The hyperfine ground state of a manganese ion with 39 nuclei

A spin 3/2, S₁, has H = Σ A S₁·I (model values, MHz) with 1 × ⁵⁵Mn (I = 5/2, A = 60), 6 × ¹H (I = 1/2, A = 24), 12 × ¹H (I = 1/2, A = 20), 12 × ¹⁴N (I = 1, A = 15), 2 × ³⁵Cl (I = 3/2, A = 8) and 6 × ¹⁴N (I = 1, A = 5). Bound the lowest energy E₀.

Bounds are rounded outwards (lower ones down, upper ones up), term by term in the sums for δ. Errors come from the printed bounds.

E₀ is at least the sum of the minima of H's parts, and for spins a ≤ b a dot product lies between −a(b+1) and ab. Nucleus by nucleus, E₀ ≥ −60×(3/2)×(5/2 + 1) − 6×24×(1/2)×(3/2 + 1) − 12×20×(1/2)×(3/2 + 1) − 12×15×1×(3/2 + 1) − 2×8×(3/2)×(3/2 + 1) − 6×5×1×(3/2 + 1) = −1380.

Call the groups' total spins S₂ to S₇. A star of bonds has no sign problem, so by Perron–Frobenius the ground state has each at its largest size, K = 5/2 for S₂, 6×1/2 = 3 for S₃, 12×1/2 = 6 for S₄, 12×1 = 12 for S₅, 2×3/2 = 3 for S₆ and 6×1 = 6 for S₇. Lieb–Mattis gives its total spin, S = |5/2 + 3 + 6 + 12 + 3 + 6 − 3/2| = 31. The collinear state gives E₀ ≤ −(3/2)×(60×5/2 + 24×3 + 20×6 + 15×12 + 8×3 + 5×6) = −864, and group by group E₀ ≥ −60×(3/2)×(5/2 + 1) − 24×(3/2)×(3 + 1) − 20×(3/2)×(6 + 1) − 15×(3/2)×(12 + 1) − 8×(3/2)×(3 + 1) − 5×(3/2)×(6 + 1) = −1062.

Slice the couplings into nested layers, each with one coupling to a sum of spins S(…):
  36 S₁·S₂ ≥ −36×(3/2)×(5/2 + 1) = −189
  4 S₁·S(2,3) ≥ −4×(3/2)×(11/2 + 1) = −39
  5 S₁·S(2,3,4) ≥ −5×(3/2)×(23/2 + 1) = −93.75
  7 S₁·S(2,3,4,5) ≥ −7×(3/2)×(47/2 + 1) = −257.25
  3 S₁·S(2…6) ≥ −3×(3/2)×(53/2 + 1) = −123.75
  5 S₁·S(2…7) ≥ −5×(3/2)×(65/2 + 1) = −251.25
So E₀ ≥ −954.

Split S₁ into 3 spins 1/2, and minimize each alone. For spin 1/2 and A > 0 the ground state has every group up and the central spin down, mixed with single flip-flops. Its energy is −ΣAK/2 − δ, where the secular equation reads δ = Σ A²K/(2ΣAK + 2δ − A). Here 2ΣAK = 1152 and A²K = 60²×5/2 = 9000, 24²×3 = 1728, 20²×6 = 2400, 15²×12 = 2700, 8²×3 = 192, 5²×6 = 150. The right side falls with δ, so upper and lower bounds alternate, starting from half the largest A:
  δ ≤ 30 gives δ ≥ 9000/1152 + 1728/1188 + 2400/1192 + 2700/1197 + 192/1204 + 150/1207 ≥ 7.81 + 1.45 + 2.01 + 2.25 + 0.15 + 0.12 = 13.79
  δ ≥ 13.79 gives δ ≤ 9000/1119.58 + 1728/1155.58 + 2400/1159.58 + 2700/1164.58 + 192/1171.58 + 150/1174.58 ≤ 8.04 + 1.5 + 2.07 + 2.32 + 0.17 + 0.13 = 14.23
  δ ≤ 14.23 gives δ ≥ 9000/1120.46 + 1728/1156.46 + 2400/1160.46 + 2700/1165.46 + 192/1172.46 + 150/1175.46 ≥ 8.032 + 1.494 + 2.068 + 2.316 + 0.163 + 0.127 = 14.2
  δ ≥ 14.2 gives δ ≤ 9000/1120.4 + 1728/1156.4 + 2400/1160.4 + 2700/1165.4 + 192/1172.4 + 150/1175.4 ≤ 8.033 + 1.495 + 2.069 + 2.317 + 0.164 + 0.128 = 14.206
So E₀ ≥ −3×(1152/4 + 14.206) = −906.618.

From above, couple spins of sizes a and b to c (a ⊗ b → c), step by step. In a coupled state Sᵢ acts as gᵢS(X) (projection theorem), with g = 1 at first. Joining X to Y adds the energy G times the product S(X)·S(Y), where G = Σ A gᵢgⱼ over the bonds between them:
  Align S(2,3,4,5) to 47/2: g = 5/47 for spin 5/2, 6/47 for spin 3, 12/47 for spin 6 and 24/47 for spin 12.
  Align S(6,7) to 9: g = 1/3 for spin 3 and 2/3 for spin 6.
  S₁ with S(2,3,4,5), 3/2 ⊗ 47/2 → 22: product (506 − 3.75 − 575.75)/2 = −36.75, G = 60×(5/47) + 24×(6/47) + 20×(12/47) + 15×(24/47) = 1044/47, energy −38367/47; g scales by (3.75 − 36.75)/506 = −3/46 and 49/46.
  S(1…5) with S(6,7), 22 ⊗ 9 → 31: product (992 − 506 − 90)/2 = 198, G = 8×(−3/46)×(1/3) + 5×(−3/46)×(2/3) = −9/23, energy −1782/23.
So E₀ ≤ −38367/47 − 1782/23 < −893.79, with S = 31.

Diagonalizing 84 states certifies −905.55 ≤ E₀ ≤ −905.54 MHz. Measured from the upper end, and relative to the 41.54 that it gains below the collinear state, the errors are 1142% for nuclei, 377% for groups, 117% for layers, 2.6% for δ and 28% for the coupled state. At total Sᶻ = 31, ⟨Sᶻ⟩ ≈ −1.427 for S₁, 2.461 for S₂, 2.992 for S₃, 5.989 for S₄, 11.987 for S₅, 2.999 for S₆ and 5.999 for S₇.